Stretching zero-point energy of 2,3-dihydro-1H-silole

Consider the 8 bonds to hydrogen of 2,3-dihydro-1H-silole (SMILES C1=C[SiH2]CC1), leaving out all other motion: 1 is Si–H (1.497 Å, a = 1.48 Å⁻¹); 2 is Si–H (1.496 Å, a = 1.48 Å⁻¹); 3 is C–H (1.102 Å, a = 1.95 Å⁻¹); 4 is C–H (1.101 Å, a = 1.95 Å⁻¹); 5 is C–H (1.105 Å, a = 1.97 Å⁻¹); 6 is C–H (1.106 Å, a = 1.97 Å⁻¹); 7 is C–H (1.099 Å, a = 1.93 Å⁻¹); 8 is C–H (1.094 Å, a = 1.92 Å⁻¹). With Δrᵢ a bond's extension and aᵢ its Morse parameter, let xᵢ = aᵢΔrᵢ ∈ ℝ, pᵢ = −i∂/∂xᵢ and yᵢ = 1 − exp(−xᵢ). Wilson's kinetic matrix and B3LYP/def2-SVP force constants, rounded and without couplings under 0.4%, give symmetric matrices g and f. In cm⁻¹, H = p·gp + y·fy, with

p·gp = 38(p₁² + p₂²) + 68.9(p₃² + p₄²) + 70.4(p₅² + p₆²) + 67.5p₇² + 66.8p₈² − 0.76p₁p₂ − 3p₃p₄ − 2.8p₅p₆,
y·fy = 31800y₁² + 32000y₂² + 34700y₃² + 35000y₄² + 33000y₅² + 32800y₆² + 36400y₇² + 38000y₈² + 890y₁y₂ + 450y₃y₄ + 700y₅y₆.

Bound its lowest eigenvalue E. All claims are about this model, not about experiment.

Bounds, including any figure marked "at least", are rounded outwards (lower ones down, upper ones up); within lower bounds, ε (even if exact) and d·η/2 are rounded up, and the bonds' energies down. The percentages below come from the printed numbers.

Uncoupled, each bond would be a Morse oscillator with energy √(gᵢᵢfᵢᵢ) − gᵢᵢ/4, in all 1089.77249 + 1093.22390 + 1529.00590 + 1535.67551 + 1506.60471 + 1501.97889 + 1550.60706 + 1576.53570 = 11383.40416. Since |2gᵢⱼpᵢpⱼ| ≤ ε(gᵢᵢpᵢ² + gⱼⱼpⱼ²) for ε = |gᵢⱼ|/√(gᵢᵢgⱼⱼ), and likewise for f, paying for the cross terms leaves the shares (0.989, 0.989, 0.978, 0.978, 0.98, 0.98, 1, 1) of the gᵢᵢ and (0.986, 0.986, 0.993, 0.993, 0.989, 0.989, 1, 1) of the fᵢᵢ. So E ≥ 1076.13 + 1079.54 + 1506.92 + 1513.49 + 1483.31 + 1478.76 + 1550.6 + 1576.53 = 11265.28, and with one quantum in bond 1 the next level is at least 13361.18.

Completing a square with any vector field F(x) gives p·gp ≥ div F − F·g⁻¹F. Take F = N(y − η) for a matrix N with diagonal d, so that div F = Σdᵢ(1 − yᵢ), and put η = f⁻¹d/2. What remains is a quadratic form, and

E ≥ tr N − d·η/2 whenever f − Nᵀg⁻¹N ⪰ 0.

For N = diag(1097, 1100.4, 1534.2, 1540.8, 1517, 1512.3, 1567.4, 1593.2) that matrix has the pivots 128, 5.11, 522, 4.10, 298, 2.32, 3.81, 1.70, and E ≥ 11462.3 − 120.43. The choice N = √(gf) makes the matrix vanish. Its trace is half the sum of the harmonic frequencies 2196.3, 2207.4, 3028.6, 3058.2, 3074.2, 3123.5, 3135.0, 3186.5, which before their rounding is at least 11504.8080. It has d = (1099.19, 1102.65, 1546.08, 1552.75, 1524.03, 1519.40, 1567.48, 1593.24) and η = (0.0170, 0.0170, 0.0221, 0.0220, 0.0228, 0.0229, 0.0215, 0.0210), whose unrounded values give d·η/2 ≤ 121.3545.

From above, take the product of exp(−bᵢ(1 − mᵢ)xᵢ + bᵢyᵢ), with b = (28.93, 29.02, 22.44, 22.54, 21.65, 21.58, 23.22, 23.85) and means ⟨y⟩ = m = (0.017, 0.017, 0.0221, 0.022, 0.0229, 0.0229, 0.0215, 0.021). Its energy is 5631.262 (kinetic) + 5631.736 (variances) + 121.259 (m·fm). Ritz's method multiplies it by polynomials in y. Each distance below is to the best opposite bound, 11383.459543 or 11383.459545, relative to the anharmonic correction 121.3545.

method | bound | distance | time
N diagonal | ≥ 11341.87 | 34% | 30 ms
N on bonds that meet (14 entries) | ≥ 11383.4535 | 0.0050% | 30 ms
N full (64 entries) | ≥ 11383.4535 | 0.0050% | 10 ms
degree 0 (1 function) | ≤ 11384.26 | 0.66% | 40 ms
degree 2 (45 functions) | ≤ 11383.472 | 0.010% | 40 ms
degree 4 (495 functions) | ≤ 11383.459556 | 1.1×10⁻⁵% | 70 ms
degree 6 (3003 functions) | ≤ 11383.459545 | 1.6×10⁻⁶% | 100 ms

Temple's inequality, with the variance 0.0008511 at degree 6 and the next level's bound 13361.18, gives E ≥ 11383.459543. That beats the full N. So 11383.459543 ≤ E ≤ 11383.459545 for 2,3-dihydro-1H-silole, and the uncoupled value is too low by at least 0.055.

Forcing some entries of N to zero, and maximizing its trace again, shows what the 5 kinds of pair with the largest |NᵢⱼNⱼᵢ| are worth; the loss is the fall in the lower bound. Couplings are relative to the geometric mean of the diagonal, and the correlation of the y's is the Ritz state's.

pairs | bonds | in g | in f | correlation | loss
(3,4) | C–H, C–H | −0.022 | 0.006 | −0.014 | 23
(5,6) | C–H, C–H | −0.020 | 0.011 | −0.015 | 14
(1,2) | Si–H, Si–H | −0.010 | 0.014 | −0.012 | 4.3
(1,3) | Si–H, C–H | 0 | 0 | 0.000 | <0.3
(1,4) | Si–H, C–H | 0 | 0 | 0.000 | <0.3

For other masses, recalculate the full N, and the Ritz value at degree 6 with b and m adapted to the new g. A deuteron on bond 1 makes g₁₁ = 19.69 and 11079.955 ≤ E ≤ 11079.962. A deuteron on bond 2 makes g₂₂ = 19.69 and 11078.988 ≤ E ≤ 11078.995. A deuteron on bond 3 makes g₃₃ = 37.12 and 10979.920 ≤ E ≤ 10979.927. A deuteron on bond 4 makes g₄₄ = 37.12 and 10978.145 ≤ E ≤ 10978.152. A deuteron on bond 5 makes g₅₅ = 37.97 and 10986.533 ≤ E ≤ 10986.541. A deuteron on bond 6 makes g₆₆ = 37.97 and 10987.762 ≤ E ≤ 10987.769. A deuteron on bond 7 makes g₇₇ = 36.37 and 10974.348 ≤ E ≤ 10974.355. A deuteron on bond 8 makes g₈₈ = 35.99 and 10967.373 ≤ E ≤ 10967.380. In this model deuterium therefore prefers bond 8 (C–H), by at least 6.9 cm⁻¹.

Gaps and ratios use the printed bounds unless stated. Intermediate decimals and uncertified values are each rounded from full precision. The final lower bound is from Temple's inequality.